Slowest relaxation of a stirred mixture of 3 species

N particles react by
A + B ⇌ 2B, k = 1 forward, 3 back
A + B ⇌ 2C, k = 3 forward, 1 back
A + C ⇌ 2B, k = 1 forward, 9 back
A + C ⇌ 2C, k = 1 forward, 1 back
at rates k·nn′/N, or k·n(n − 1)/N for like reactants. Bound the master equation's least nonzero decay rate Δ, over all compositions, as N → ∞.

All bounds are rounded outwards (lower ones down, upper ones up). The percentage width comes from the printed bounds.

Write dp/dt = −Hp/N. Detailed balance holds at A:B:C = 3:1:3, so H is similar to a sum of positive terms hᵢⱼ, one for each pair of particles. Two particles: H = [[4,0,−6,−2], [0,2,−18,−2], [−1,−1,24,0], [−3,−1,0,4]] on AB,AC,BB,CC; and H = 0 on any other pair. So a pair term has norm at most 25.079.

Upper bounds. The fractions obey a′ = −4ab − 2ac + 12b² + 2c², b′ = −2ab + 2ac − 21b² + c², c′ = 6ab + 9b² − 3c². Near an equilibrium, linear observables are eigenfunctions up to an error of order 1/√N, so each nonzero eigenvalue x of the linearized dynamics is at least Δ. Among the species present, its matrix is minus the Jacobian. For absent species it is instead minus the rate matrix of one such particle in that background, which counts as lost when a reaction leaves two of them. For example, by composition A:B:C,
1:0:0 has [[0,0,0], [0,4,0], [0,0,2]], x(x − 2)(x − 4) = 0, so Δ ≤ 2.
3:1:3 has [[10,−12,−6], [−4,48,−12], [−6,−36,18]]/7, x(7x² − 76x + 144) = 0, so Δ ≤ (38 − 2√109)/7 ≤ 2.446.

Lower bounds. H² sums products of pair terms that coincide (≥ 0), share one particle (T) or are disjoint (R ≥ 0). If T + tR ≥ κH for n particles and some fixed t, averaging over the n-subsets of N particles gives T + tR(n − 3)/(N − 3) ≥ κH(N − 2)/(n − 2). For large N the left side is at most H², so Δ ≥ κ/(n − 2). For n = 3, κ is the least generalized eigenvalue away from the zero mode. On the class of connected states on which H acts:
AAB,AAC,ABB,ABC,ACC,BBB,BBC,BCC,CCC: H = [[8,0,−6,0,−2,0,0,0,0], [0,4,−18,0,−2,0,0,0,0], [−2,−2,32,0,0,−18,0,−2,0], [0,0,0,6,0,−54,−6,−2,−6], [−6,−2,0,0,8,0,−18,0,−6], [0,0,−2,−1,0,72,0,0,0], [0,0,0,−1,−2,0,24,0,0], [0,0,−6,−1,0,0,0,4,0], [0,0,0,−3,−2,0,0,0,12]], T = [[32,0,−72,0,−16,108,36,12,12], [0,8,−180,0,−12,324,36,36,12], [−24,−20,464,12,4,−1368,0,−56,0], [0,0,72,64,8,−2808,−12,−8,−60], [−48,−12,36,12,56,0,−108,0,−84], [4,4,−152,−52,0,3474,6,2,6], [12,4,0,−2,−12,54,18,2,6], [12,12,−168,−4,0,54,6,6,6], [12,4,0,−30,−28,162,18,6,102]], 5κ⁸ − 367κ⁷ + 6588κ⁶ − 22769κ⁵ − 273738κ⁴ + 1860680κ³ − 2018200κ² − 4719168κ + 6244992 = 0, κ = −6.742
That proves nothing.

Lower bounds on Δ as n grows. Knabe's version uses only the n-particle gap ε and the pair term's norm, and the other columns are κ/(n − 2):
n | largest matrix | gap ε of H ≥ | Knabe (ε − 25.079)/(n − 2) | t = 0 | t = 1 | t = 100 | seconds
3 | 9 | 2.676 | none | fails (≈ −6.7) | fails (≈ −6.7) | fails (≈ −6.7) | 0.01
4 | 14 | 4.333 | none | fails (≈ −3.6) | fails (≈ −2.9) | 0.119 | 0.02
5 | 20 | 5.653 | none | fails (≈ −2.6) | fails (≈ −1.8) | 0.915 | 0.02
7 | 35 | 8.338 | none | fails (≈ −1.7) | fails (≈ −0.73) | 1.56 | 0.02
10 | 65 | 13.2 | none | fails (≈ −1.1) | 0.0644 | 1.913 | 0.03
15 | 135 | 23.27 | none | fails (≈ −0.57) | 0.825 | 1.981 | 0.07
25 | 350 | 43.87 | 0.817 | fails (≈ −0.15) | 1.39 | 1.9907 | 0.5

So 1.9907 ≤ Δ ≤ 2, a width of 0.47% of the upper bound. A worst state (uncertified) at n = 25, t = 100 has mean composition 96:≈0:4%, against 100:0:0% for the best equilibrium above.